Flux 0 or π in the extended Hubbard model on a chain with triangles, 7-rings and five sites per cell

Spin-½ electrons move on an infinite one-dimensional lattice with sites A, B, C, D and E in each cell. Each cell's bonds, with the far end's cell offset in brackets, are of four types:
  α: A–C, C–D
  β: B–D, B–A(1)
  γ: D–E, A–E(1)
  δ: D–A(1)
Coordination numbers are 4 for A and D, and 2 for B, C and E.

  H = Σ_bonds [−t T_ij + V n_i n_j] + Σ_sites U d_i,

with T_ij = Σ_σ (c†_iσ c_jσ + h.c.), n_i = n_i↑ + n_i↓ and d_i = n_i↑ n_i↓. Here t = 1, V = 2 and U = 4. In a second model t has the opposite sign on B–A(1), in every cell. Which has the lower ground-state energy per site e, at n = 4/5, 1, 6/5, 8/5 and 9/5 electrons per site?

Bounds are rounded outwards (lower ones down, upper ones up). Gaps come from the printed numbers.

Only the product of signs around a ring matters. The mean diagonal element of the k-th power of the matrix −t_ij sums closed walks of k steps. For k = 2 to 5 it is 2.8, −1.2, 14.8 and −14 in the first model, and 2.8, 1.2, 14.8 and 14 in the second, so rings of three sites tell them apart.

Lower bounds come from Anderson's argument. In a symmetry-averaged state equivalent terms have equal means, so one cell of H − μ Σ n_i has the same mean as any cluster operator h with the same total coefficient for each type of term. That mean is at least the lowest level of h over all particle numbers, or the sum of these if several clusters share h. The equivalent sites are A ~ D. In the second model the symmetries may change signs of c, so within a type a hopping on a reversed bond counts with a minus sign. The coefficients are optimized on the sites B0 C0 D0 A1 (I) and B0 D0 E0 A1 (II), and then on B0 C0 D0 E0 A1 C1 E2, there with T_ij and S_i·S_j allowed on further pairs (S_i the spin at i), in 0.8 s a point. Sites are named by position, so B1 is site B of cell 1. Upper bounds are from matrix-product states of bond dimension up to 56. The gap between the two is given relative to the energy that the upper bound gains over uncorrelated sites, filled at random so as to minimize just the on-site terms.

For the first model at n = 6/5, with sites numbered from 1 as listed, the coefficients on four sites, at μ = 7.83, round to
  h on I = −2 T_23 − 0.86 T_13 − 0.14 T_14 − 0.5 T_34 + 3.97 d_3 + 0.03 d_4 + 2.01 d_1 + 4 d_2 + 4 n_2 n_3 + 1.59 n_1 n_3 + 0.41 n_1 n_4 + n_3 n_4 − 6.78 n_3 − 1.05 n_4 − 3.92 n_1 − 7.83 n_2.
  h on II = −0.86 T_12 − 0.14 T_14 − 2 T_23 − 0.5 T_24 + 3.97 d_2 + 0.03 d_4 + 1.99 d_1 + 4 d_3 + 1.59 n_1 n_2 + 0.41 n_1 n_4 + 4 n_2 n_3 + n_2 n_4 − 6.78 n_2 − 1.05 n_4 − 3.91 n_1 − 7.83 n_3.
With 0, 1, 2, … electrons the lowest levels are about 0.00, −9.44, −15.06, −17.93, −19.394, −19.384, −19.372, −12.21, −1.15 on I; 0.00, −9.44, −15.06, −17.92, −19.393, −19.383, −19.371, −12.21, −1.15 on II. The proved minima give e ≥ [−19.3939 − 19.3930 + 7.83 × 6]/5 ≥ 1.638. A separate certificate, not shown, has less rounded coefficients, and its own minima over all particle numbers give 1.639.

For the second, the coefficients on four sites, at μ = 8.73, round to
  h on I = −2 T_23 − 0.74 T_13 + 0.26 T_14 − 0.5 T_34 + 3.98 d_3 + 0.02 d_4 + 2 d_1 + 4 d_2 + 4 n_2 n_3 + 1.5 n_1 n_3 + 0.5 n_1 n_4 + n_3 n_4 − 7.51 n_3 − 1.22 n_4 − 4.36 n_1 − 8.73 n_2.
  h on II = −0.74 T_12 + 0.26 T_14 − 2 T_23 − 0.5 T_24 + 3.98 d_2 + 0.02 d_4 + 2 d_1 + 4 d_3 + 1.5 n_1 n_2 + 0.5 n_1 n_4 + 4 n_2 n_3 + n_2 n_4 − 7.51 n_2 − 1.22 n_4 − 4.37 n_1 − 8.73 n_3.
The levels are about 0.00, −10.25, −16.61, −20.08, −22.029, −22.036, −22.042, −15.79, −5.64 on I; 0.00, −10.25, −16.61, −20.09, −22.049, −22.055, −22.062, −15.81, −5.66 on II. The proved minima give e ≥ [−22.0424 − 22.0621 + 8.73 × 6]/5 ≥ 1.655. A separate certificate with less rounded coefficients gives 1.659.

The table's other lower bounds, including all those on 7 sites, come from separate certificates that are not shown. Unless stated otherwise, what follows uses the better lower bound in each row.
n | model | lower bound, 4 sites | lower bound, 7 sites | upper bound | uncorrelated sites | gap
4/5 | first | −0.178 | 0.171 | 0.240 | 1.792 | 4.4%
4/5 | second | −0.170 | 0.222 | 0.311 | 1.792 | 6.0%
1 | first | 0.580 | 1.042 | 1.086 | 2.800 | 2.6%
1 | second | 0.588 | 1.081 | 1.130 | 2.800 | 2.9%
6/5 | first | 1.639 | 2.000 | 2.013 | 4.832 | 0.46%
6/5 | second | 1.659 | 2.030 | 2.044 | 4.832 | 0.50%
8/5 | first | 7.142 | 7.208 | 7.259 | 9.568 | 2.2%
8/5 | second | 7.069 | 7.134 | 7.178 | 9.568 | 1.8%
9/5 | first | 10.915 | 10.931 | 10.960 | 12.272 | 2.2%
9/5 | second | 10.875 | 10.891 | 10.918 | 12.272 | 2.0%

The second energy minus the first lies, at
  n = 4/5: between 0.222 − 0.240 = −0.018 and 0.311 − 0.171 = 0.14, so these bounds do not decide. The trial energies differ by 0.071.
  n = 1: between 1.081 − 1.086 = −0.005 and 1.130 − 1.042 = 0.088, so these bounds do not decide. The trial energies differ by 0.044.
  n = 6/5: between 2.030 − 2.013 = 0.017 and 2.044 − 2.000 = 0.044, so the first model is lower.
  n = 8/5: between 7.134 − 7.259 = −0.125 and 7.178 − 7.208 = −0.03, so the second model is lower.
  n = 9/5: between 10.891 − 10.960 = −0.069 and 10.918 − 10.931 = −0.013, so the second model is lower.
The 4-site bounds decide none of these. By continuity the two energies cross between n = 6/5 and 8/5.